The Neumann gap of a polyomino of 22 squares

· · A · · · ·
B C D E F G H
I J K L M N ·
O P Q R S T ·
· U V · · · ·

With ∂ψ/∂n = 0 on the boundary of these 22 unit squares, the continuum −∇² has λ₁ = 0. Bound λ₂. How good are the upper bounds from its area and moments?

Bounds are rounded outwards (lower ones down, upper ones up). Widths and ratios come from the printed bounds.

Let m be the mean of ψ on a square. Over adjacent pairs, Σ(m − m′)² ≤ ∫|∇ψ|², and the variance within the squares is at most ∫|∇ψ|²/π². Adding the variances between and within them gives 1/λ₂ ≤ 1/a + 1/π², where a is the gap of the squares' graph Laplacian.

Dropping BI, CJ, EL, FM, GN, OP, PQ, QR, RS, ST and UV leaves a tree. Join every pair of squares by its path. By Cauchy–Schwarz, 22/a is at most the largest total length of the paths through one link.

link | smaller side | sizes | each side's summed distances to it | total length
DK | ABCDEFGH | 8, 14 | 14, 29 | 8×14 + 14×14 + 8×29 = 540
KL | LMNRST | 6, 16 | 9, 36 | 6×16 + 16×9 + 6×36 = 456
JK | IJOPU | 5, 17 | 6, 40 | 5×17 + 17×6 + 5×40 = 387
DE | EFGH | 4, 18 | 6, 47 | 4×18 + 18×6 + 4×47 = 368
LM | MNST | 4, 18 | 4, 53 | 4×18 + 18×4 + 4×53 = 356
EF | FGH | 3, 19 | 3, 65 | 3×19 + 19×3 + 3×65 = 309
FG | GH | 2, 20 | 1, 84 | 2×20 + 20×1 + 2×84 = 228
MN | NT | 2, 20 | 1, 72 | 2×20 + 20×1 + 2×72 = 204
IJ | IO | 2, 20 | 1, 60 | 2×20 + 20×1 + 2×60 = 180
JP | PU | 2, 20 | 1, 60 | 2×20 + 20×1 + 2×60 = 180
CD | BC | 2, 20 | 1, 54 | 2×20 + 20×1 + 2×54 = 168
KQ | QV | 2, 20 | 1, 48 | 2×20 + 20×1 + 2×48 = 156
GH | H | 1, 21 | 0, 104 | 21 + 104 = 125
NT | T | 1, 21 | 0, 92 | 21 + 92 = 113
IO | O | 1, 21 | 0, 80 | 21 + 80 = 101
PU | U | 1, 21 | 0, 80 | 21 + 80 = 101
BC | B | 1, 21 | 0, 74 | 21 + 74 = 95
MS | S | 1, 21 | 0, 74 | 21 + 74 = 95
QV | V | 1, 21 | 0, 68 | 21 + 68 = 89
LR | R | 1, 21 | 0, 60 | 21 + 60 = 81
AD | A | 1, 21 | 0, 56 | 21 + 56 = 77

So a ≥ 11/270 and λ₂ ≥ 0.0405. The full Laplacian has the diagonal (1, 2, 3, 4, 3, 3, 3, 1, 3, 4, 4, 4, 4, 3, 2, 4, 4, 3, 3, 2, 2, 2). With 0.217 taken off it, the pivots are 0.783, 1.78, 2.22, 2.06, 2.30, 2.35, 2.36, 0.359, 2.04, 2.35, 2.35, 2.42, 2.40, 0.836, 0.873, 0.188, −25.3, 4.24, 2.76, 0.986, 1.05, 0.028. Only Q's is negative, so a > 0.217 and λ₂ ≥ 0.212. From above, try a bilinear ψ with these corner values:

  ·   ·  −5  −6   ·   ·   ·   ·
−14 −13  −7  −2   8  16  22  24
−15 −13  −8  −1   8  15  20  24
−15 −13  −9  −2   7  14  17   ·
−15 −13 −10  −5   7  13  16   ·
  · −12 −11 −10   ·   ·   ·   ·

Summed from A to V, ∫|∇ψ|² = (66 + 16 + 184 + 220 + 544 + 340 + 196 + 64 + 24 + 124 + 300 + 492 + 300 + 124 + 24 + 76 + 244 + 684 + 256 + 60 + 28 + 124)/6 = 2245/3, ∫ψ² = (924 + 6814 + 3874 + 838 + 652 + 5140 + 12088 + 18256 + 7068 + 4222 + 1050 + 570 + 4506 + 9862 + 7068 + 4594 + 1642 + 450 + 3910 + 8130 + 4774 + 2974)/36 = 54703/18 and ∫ψ = −9/4. Without its mean, ψ gives λ₂ ≤ 0.247. On triangles of diameter h, Crouzeix–Raviart elements with Liu's correction, and conforming linear ones, give these lower and upper bounds:

h | edges | lower | upper | width/upper | time
1 | 144 | 0.223 | 0.246 | 9.3% | 7 ms
1/2 | 552 | 0.2298 | 0.2379 | 3.4% | 10 ms
1/4 | 2160 | 0.2322 | 0.2353 | 1.3% | 30 ms
1/8 | 8544 | 0.2331 | 0.2344 | 0.55% | 0.3 s (also bounding λ₃ to λ₆)

From the picture's lower left corner, the centroid is (67/22, 27/11), the variances of x and y are 4573/1452 and 442/363, and their covariance is 36/121. So 4x + y, less its mean, gives λ₂ ≤ 0.315, which is 1.3 times the table's 0.2344. The disc of equal area (Szegő–Weinberger) gives 1.8412²π/22 ≤ 0.485, or 2.1 times.